Relaxation of a shock in a biased exclusion process with up to 2 particles a site

A particle hops from a site with a to a neighbour with b at rate u(a)v(b) times 4/5 to the right and 1/5 to the left, where u(1…2) = 1, 3 and v(0…1) = 4, 1. Detailed balance makes minus the generator similar to a symmetric H = Σhᵢ on the infinite chain. Bound Δ, the infimum of its positive spectrum over finite changes to the empty chain, the full chain and the kink that is empty on the left and full on the right.

All bounds are rounded outwards (lower ones down, upper ones up). The percentage width comes from the printed bounds, as does the percentage after “more than”, which is rounded up.

By occupations, minus the generator has these nonzero blocks on one bond:
01 10: [[4,−4], [−16,16]]/5, eigenvalues 0, 4
02 11 20: [[12,−12,0], [−4,5,−1], [0,−48,48]]/5, characteristic polynomial x(5x² − 65x + 156), eigenvalues 0, (65 − √1105)/10, (65 + √1105)/10
12 21: [[3,−3], [−12,12]]/5, eigenvalues 0, 3
The largest eigenvalue of any block is at most 99/10. The slowest blocks on two bonds are
001 010 100: [[4,−4,0], [−16,20,−4], [0,−16,16]]/5, eigenvalues 0, 12/5, 28/5
002 011 020 101 110 200: [[12,−12,0,0,0,0], [−4,9,−1,−4,0,0], [0,−48,60,0,−12,0], [0,−16,0,20,−4,0], [0,0,−4,−16,21,−1], [0,0,0,0,−48,48]]/5, eigenvalues 0, 2.32, 3.63, 5.67, 9.91, …
012 021 102 111 120 201 210: [[7,−3,−4,0,0,0,0], [−12,24,0,−12,0,0,0], [−16,0,28,−12,0,0,0], [0,−4,−4,10,−1,−1,0], [0,0,0,−48,51,0,−3], [0,0,0,−48,0,52,−4], [0,0,0,0,−12,−16,28]]/5, eigenvalues 0, 1.45, 4.90, 5.12, 6.80, …
022 112 121 202 211 220: [[12,−12,0,0,0,0], [−4,8,−3,−1,0,0], [0,−12,15,0,−3,0], [0,−48,0,60,−12,0], [0,0,−12,−4,17,−1], [0,0,0,0,−48,48]]/5, eigenvalues 0, 1.96, 3.35, 4.39, 9.87, …
122 212 221: [[3,−3,0], [−12,15,−3], [0,−12,12]]/5, eigenvalues 0, 9/5, 21/5

Upper bounds. A lone particle or hole has the band w(1 − (4/5)cos k), with w = 4 or 3, so Δ ≤ 3/5. A kink's sector has exactly one zero mode, so by min–max the second level of any truncation is at least Δ. The configurations …00122…, …001022…, …002122…, …0010022…, …0011122…, …0022122… give [[7,−4,−3,0,0,0], [−16,32,0,−4,−12,0], [−12,0,27,0,−12,−3], [0,−16,0,32,0,0], [0,−4,−4,0,17,0], [0,0,−12,0,0,27]]/5, whose lowest level is about 0.389 and whose second is at most 2.69. A droplet, a few particles in the empty chain or holes in the full one, has no zero mode, so its first level counts. It is taken up to translation, at k = 0. Keeping more and more configurations:
sector of | configurations kept | Δ ≤ | seconds, including any abandoned larger truncations
…0022… | 5, 19, 147 | 3.05, 1.95, 0.807 | 0.7
…00122… | 6, 22, 164 | 2.69, 1.33, 0.789 | 0.7
…00200… | 3, 5, 9, 15, 31 | 2.38, 1.74, 1.56, 1.53, 1.53 | 0.04
…002100… | 8, 19, 53, 134, 526 | 3.06, 2.36, 2.16, 2.14, 2.14 | 1
…22022… | 3, 5, 9, 15, 31 | 1.86, 1.35, 1.20, 1.17, 1.17 | 0.05
…220122… | 8, 19, 53, 134, 526 | 2.49, 1.90, 1.71, 1.68, 1.68 | 1

Lower bounds. Let εₘ be the least nonzero level of m consecutive terms with open ends. Terms more than 1 apart commute, so their products are ≥ 0, and ‖h‖ ≤ 9.9. Squaring the block and adding its translates, as Knabe did, then gives Δ ≥ (mεₘ − 9.9)/(m − 1), which no length below makes positive. More flexibly, a semidefinite program makes Σᵢⱼhᵢhⱼ/(m − |i − j|) − γΣhᵢ/m + Y⊗1 − 1⊗Y ≥ 0 on the block, where Y acts on the excited states of m − 1 terms, within each class of strings that they connect. Over all translates Y cancels and only distant products are missing, so H² ≥ γH and Δ ≥ γ.
m | largest matrix | εₘ ≥ | particles in it | unknowns in Y | γ | seconds
2 | 7 | 1.448 | 3 | 5 | 0.285 | 0.03
3 | 19 | 1.122 | 5 | 57 | 0.577 | 0.06
4 | 51 | 0.9144 | 5 | 513 | 0.583 | 0.3
5 | 141 | 0.7934 | 7 | 4355 | 0.584 | 19
6 | 393 | 0.7253 | 8 | – | not run | 0.5

What mattered at m = 4. Each version of that inequality is limited by a worst block state (uncertified), whose products at distance 0, 1, … add up to about the best γ, in units of its energy. With Y = 0 it has 11, 35, 40, 14% of its energy on successive terms, whereas Y forces equal shares.
version | % of its energy in the leading parts of h, by particles n on the bond | products by distance | γ
Y = 0 | n = 2: 43, n = 3: 29, n = 1: 28 | 3.5581, −3.5241, 0.0268, 0.0009 | 0.0617
no products beyond distance 1 | n = 3: 46, n = 2: 31, n = 1: 23 | 3.470, −2.927 | 0.542
full | n = 3: 66, n = 2: 18, n = 1: 16 | 3.286, −2.713, 0.010, 0.001 | 0.583

So 0.584 ≤ Δ ≤ 3/5, a width of 2.7% of the upper bound. No kink or droplet has a positive level more than 2.7% below the lower of the lone particle's and hole's bands.